Effective mass along ∇y from the ground state's density, in an orthorhombic lattice with space group P2₁2₁2

In the infinite continuum, H = −∇² + (∇²√ρ)/√ρ has ground state √ρ, where

ρ = 1 − 0.25 C₁ + 0.35 C₂ + 0.5 C₃ + 0.7 C₄
C₁ = cos z
C₂ = cos x cos y
C₃ = cos x sin z
C₄ = sin x sin y sin z

The coordinates are the phases of the reciprocal basis vectors, in which ∇² = ∂x² + 1.5∂y² + 2∂z². For small k along ∇y the lowest band is φ|k|². Bound φ = m/m*, which is also a mean-field condensate's superfluid fraction at this density.

Bounds and percentage ranges are rounded outwards (lower limits down, upper ones up). Percentages come from the printed numbers.

For periodic u, the state √ρ exp(iκ(y + u)) has energy κ²J, where J = ⟨ρ|∇(y + u)|²⟩ is a mean over the cell. The best u is exact to order κ², so φ = min J/1.5. Subdividing the cell proves 0.05 ≤ ρ ≤ 1.95, so φ ≥ 0.05. By Cauchy–Schwarz, any conserved current also gives a lower bound. A uniform one gives φ ≥ 1/⟨1/ρ⟩ ≥ 0.70, and straight streamlines (Leggett) the mean of each line's harmonic mean, φ ≥ 0.88. At fixed y, ρ averages to 1, so no u(y) improves on φ ≤ 1.

Any u has a residual r = ∇·ρ∇(y + u), and correcting it would lower J by exactly ⟨r (−∇·ρ∇)⁻¹ r⟩. Replacing ρ there by its extremes puts the minimum between J − R/0.05 and J − R/1.95, where R = ⟨r (−∇²)⁻¹ r⟩. These 14 waves are needed, with −∇²f = tf:

wave | t | mean square
f₁ = cos x sin y | 2.5 | 1/4
f₂ = sin x cos y sin z | 4.5 | 1/8
f₃ = sin y sin z | 3.5 | 1/4
f₄ = cos x sin y cos z | 4.5 | 1/8
f₅ = sin 2x cos y | 5.5 | 1/4
f₆ = sin 2x sin z | 6 | 1/4
f₇ = sin 2y | 6 | 1/2
f₈ = cos 2x sin y sin z | 7.5 | 1/8
f₉ = cos 2x sin 2y | 10 | 1/4
f₁₀ = sin x cos y sin 2z | 10.5 | 1/8
f₁₁ = sin 2x cos 2y sin z | 12 | 1/8
f₁₂ = sin 2x cos y cos 2z | 13.5 | 1/8
f₁₃ = sin 2y cos 2z | 14 | 1/4
f₁₄ = cos 2x sin 2y cos 2z | 18 | 1/8

∇y·∇C₁ = 0, ∇y·∇C₂ = −1.5 f₁, ∇y·∇C₃ = 0 and ∇y·∇C₄ = 1.5 f₂. So u = 0 has r = −0.525 f₁ + 1.05 f₂ and R = 0.525²×(1/4)/2.5 + 1.05²×(1/8)/4.5 ≈ 0.05819, giving 0.224 ≤ φ ≤ 0.981, which gains nothing from below. Next vary u in f₁ and f₂.

−∇·(C₁∇f₁) = (5/2) f₄
−∇·(C₂∇f₁) = (3/4) f₇ + (5/4) f₉
−∇·(C₃∇f₁) = (3/4) f₃ + (7/4) f₈
−∇·(C₄∇f₁) = (1/2) f₆ − (5/4) f₁₁
−∇·(C₁∇f₂) = (13/4) f₁₀
−∇·(C₂∇f₂) = f₆ + (7/4) f₁₁
−∇·(C₃∇f₂) = (7/8) f₅ − (15/8) f₁₂
−∇·(C₄∇f₂) = (3/8) f₇ − (5/8) f₉ − (7/8) f₁₃ + (9/8) f₁₄

With coefficients c₁ and c₂, J = 1.5 + 0.2625 c₁ − 0.2625 c₂ + 0.625 c₁² + 0.5625 c₂². Near its minimum, u = −0.21 f₁ + 0.23 f₂ has J ≈ 1.4418 and
r = 0.015 f₂ + 0.07875 f₃ − 0.13125 f₄ − 0.100625 f₅ − 0.007 f₆ − 0.00525 f₇ + 0.18375 f₈ + 0.1925 f₉ + 0.186875 f₁₀ − 0.324625 f₁₁ + 0.215625 f₁₂ + 0.140875 f₁₃ − 0.181125 f₁₄.
Then R ≈ 0.00541 (its largest parts being 20% from f₁₁, 17% from f₉ and 10% from f₈), so 0.889 ≤ φ ≤ 0.960. The best u has the symmetry of ∇y·∇ρ, and all such waves up to a cutoff give:

symmetrized waves in u | J/1.5 ≤ | φ ≥ | φ ≤ | width/(1 − φ) | time
6 with t ≤ 4.5 | 0.961 | 0.897 | 0.959 | 140% | 1 ms
17 with t ≤ 9 | 0.960 | 0.906 | 0.959 | 120% | 1 ms
38 with t ≤ 16.5 | 0.957 | 0.944 | 0.957 | 29% | 1 ms
87 with t ≤ 27 | 0.9562 | 0.9523 | 0.9561 | 8.6% | 2 ms
192 with t ≤ 46.5 | 0.95589 | 0.95491 | 0.95586 | 2.1% | 4 ms
427 with t ≤ 79.5 | 0.95580 | 0.95561 | 0.95579 | 0.41% | 15 ms

So 1.04625 ≤ m*/m ≤ 1.04646. The table's percentages take 1 − φ as 0.04421. Second order in ρ − 1 gives 1 − 0.05819/1.5, which is provably too high, by 12% to 13% of 1 − φ. Along ∇x, φ lies in [0.9459, 0.9461], so that direction is heavier. Along ∇z, φ lies in [0.8837, 0.8842], so that direction is heavier.

Changing the modulation gives:

ρ | second order | certified φ
1 − 0.125 C₁ + 0.175 C₂ + 0.25 C₃ + 0.35 C₄ | 0.9903 | [0.9900, 0.9901]
1 + 0.35 C₂ + 0.5 C₃ + 0.7 C₄ | 0.9612 | [0.9568, 0.9570]
1 − 0.25 C₁ + 0.5 C₃ + 0.7 C₄ | 0.9796 | [0.9773, 0.9774]
1 − 0.25 C₁ + 0.35 C₂ + 0.7 C₄ | 0.9612 | [0.9583, 0.9584]
1 − 0.25 C₁ + 0.35 C₂ + 0.5 C₃ | 0.9816 | [0.9799, 0.9800]